Testing eleven moments of four fermion modes

The c are fermion operators, and n = c†c. Does any state have these means?
  (a) ⟨n₁⟩ = 0.65, ⟨n₂⟩ = 0.65, ⟨n₄⟩ = 0.7, ⟨n₁n₂⟩ = 0.05, ⟨n₂n₄⟩ = 0.45, ⟨n₃n₄⟩ = 0.25, ⟨c†₂c₄⟩ = 0.15, ⟨n₁c†₂c₄⟩ = 0.1, ⟨n₁c†₃c₄⟩ = −0.4, ⟨n₂c†₃c₄⟩ = 0.35, ⟨n₄c†₂c₃⟩ = −0.15
  (b) ⟨n₁⟩ = 0.4, ⟨n₂⟩ = 0.8, ⟨n₄⟩ = 1, ⟨n₁n₂⟩ = 0.1, ⟨n₂n₄⟩ = 0.3, ⟨n₃n₄⟩ = 0.1, ⟨c†₂c₄⟩ = −0.2, ⟨n₁c†₂c₄⟩ = 0.2, ⟨n₁c†₃c₄⟩ = −0.1, ⟨n₂c†₃c₄⟩ = −0.5, ⟨n₄c†₂c₃⟩ = 0.5
  (c) ⟨n₁⟩ = 0.7, ⟨n₂⟩ = 0.7, ⟨n₄⟩ = 0.6, ⟨n₁n₂⟩ = 0.2, ⟨n₂n₄⟩ = 0.4, ⟨n₃n₄⟩ = 0.1, ⟨c†₂c₄⟩ = 0.2, ⟨n₁c†₂c₄⟩ = 0.2, ⟨n₁c†₃c₄⟩ = 0.2, ⟨n₂c†₃c₄⟩ = 0, ⟨n₄c†₂c₃⟩ = 0.2
  (d) ⟨n₁⟩ = 0.7, ⟨n₂⟩ = 0.45, ⟨n₄⟩ = 0.55, ⟨n₁n₂⟩ = 0.2, ⟨n₂n₄⟩ = 0.05, ⟨n₃n₄⟩ = 0.05, ⟨c†₂c₄⟩ = 0.2, ⟨n₁c†₂c₄⟩ = 0.3, ⟨n₁c†₃c₄⟩ = 0.15, ⟨n₂c†₃c₄⟩ = 0.1, ⟨n₄c†₂c₃⟩ = 0.05

(a) For A = x₁·n₁ + x₂·n₂ + x₃·c†₂c₄ + x₄·c†₃c₄ with real x, every state has ⟨A†A⟩ = xᵀMx ≥ 0 (the G condition). Here Mᵢⱼ is the real part of ⟨Oᵢ†Oⱼ⟩, for the operators O in A. The given means are real, so the adjoint of each operator has the same mean:
  M₁₁ = ⟨n₁⟩; M₁₂ = ⟨n₁n₂⟩; M₁₃ = ⟨n₁c†₂c₄⟩; M₁₄ = ⟨n₁c†₃c₄⟩
  M₂₂ = ⟨n₂⟩; M₂₃ = ⟨c†₂c₄⟩; M₂₄ = ⟨n₂c†₃c₄⟩
  M₃₃ = ⟨n₄⟩ − ⟨n₂n₄⟩; M₃₄ = −⟨n₄c†₂c₃⟩
  M₄₄ = ⟨n₄⟩ − ⟨n₃n₄⟩
With the given numbers, M = [[0.65, 0.05, 0.1, −0.4], [0.05, 0.65, 0.15, 0.35], [0.1, 0.15, 0.25, 0.15], [−0.4, 0.35, 0.15, 0.45]]. No principal 2 × 2 minor is negative. Completing squares,
  20xᵀMx = (1/5)(2x₁ + 3x₂ + 5x₃ + 3x₄)² + (1/45)(−23x₁ + 13x₂ + 18x₄)² + (1/9)(2x₁ + 29x₂)² − 86x₂².

The squared forms are independent, so a negative coefficient makes xᵀMx negative for some x, and no state has these means. For example, A = n₁ − n₂ − c†₂c₄ + 2c†₃c₄ demands ⟨n₁⟩ + ⟨n₂⟩ + 5⟨n₄⟩ + 2⟨c†₂c₄⟩ − 2⟨n₁n₂⟩ − ⟨n₂n₄⟩ − 4⟨n₃n₄⟩ − 2⟨n₁c†₂c₄⟩ + 4⟨n₁c†₃c₄⟩ − 4⟨n₂c†₃c₄⟩ + 4⟨n₄c†₂c₃⟩ ≥ 0, but 0.65 + 0.65 + 5·0.7 + 2·0.15 − 2·0.05 − 0.45 − 4·0.25 − 2·0.1 + 4·(−0.4) − 4·0.35 + 4·(−0.15) = −0.25.

(b) With the given numbers, M = [[0.4, 0.1, 0.2, −0.1], [0.1, 0.8, −0.2, −0.5], [0.2, −0.2, 0.7, −0.5], [−0.1, −0.5, −0.5, 0.9]]. Completing squares,
  10xᵀMx = (1/4)(4x₁ + x₂ + 2x₃ − x₄)² + (1/24)(−5x₂ + 12x₃ − 9x₄)² + (1/344)(−53x₂ + 43x₄)² − (188/129)x₂².

No state has these means: A = n₁ − 2n₂ − 2c†₂c₄ − 2c†₃c₄ demands ⟨n₁⟩ + 4⟨n₂⟩ + 8⟨n₄⟩ + 8⟨c†₂c₄⟩ − 4⟨n₁n₂⟩ − 4⟨n₂n₄⟩ − 4⟨n₃n₄⟩ − 4⟨n₁c†₂c₄⟩ − 4⟨n₁c†₃c₄⟩ + 8⟨n₂c†₃c₄⟩ − 8⟨n₄c†₂c₃⟩ ≥ 0, but 0.4 + 4·0.8 + 8 + 8·(−0.2) − 4·0.1 − 4·0.3 − 4·0.1 − 4·0.2 − 4·(−0.1) + 8·(−0.5) − 8·0.5 = −0.4.

(c) With the given numbers, M = [[0.7, 0.2, 0.2, 0.2], [0.2, 0.7, 0.2, 0], [0.2, 0.2, 0.2, −0.2], [0.2, 0, −0.2, 0.5]]. Completing squares,
  10xᵀMx = (1/5)(2x₁ − 2x₃ + 5x₄)² + (2/15)(7x₁ + 5x₂ + 3x₃)² + (1/33)(−8x₁ + 11x₂)² − (25/11)x₁².

No state has these means: A = n₁ + n₂ − 4c†₂c₄ − 2c†₃c₄ demands ⟨n₁⟩ + ⟨n₂⟩ + 20⟨n₄⟩ − 8⟨c†₂c₄⟩ + 2⟨n₁n₂⟩ − 16⟨n₂n₄⟩ − 4⟨n₃n₄⟩ − 8⟨n₁c†₂c₄⟩ − 4⟨n₁c†₃c₄⟩ − 4⟨n₂c†₃c₄⟩ − 16⟨n₄c†₂c₃⟩ ≥ 0, but 0.7 + 0.7 + 20·0.6 − 8·0.2 + 2·0.2 − 16·0.4 − 4·0.1 − 8·0.2 − 4·0.2 − 16·0.2 = −0.2.

(d) With the given numbers, M = [[0.7, 0.2, 0.3, 0.15], [0.2, 0.45, 0.2, 0.1], [0.3, 0.2, 0.5, −0.05], [0.15, 0.1, −0.05, 0.5]]. Completing squares,
  20xᵀMx = (1/9)(4x₁ + 9x₂ + 4x₃ + 2x₄)² + (1/666)(38x₁ + 74x₃ − 17x₄)² + (3/1147)(62x₁ + 19x₄)² + (507/62)x₄².

No square has a negative coefficient, which proves nothing by itself. But the means are those of 2|1100⟩ + |1010⟩ + 3|1001⟩ − 2|0110⟩ − |0101⟩ − |0011⟩ (created in the order of the modes), of squared norm 20.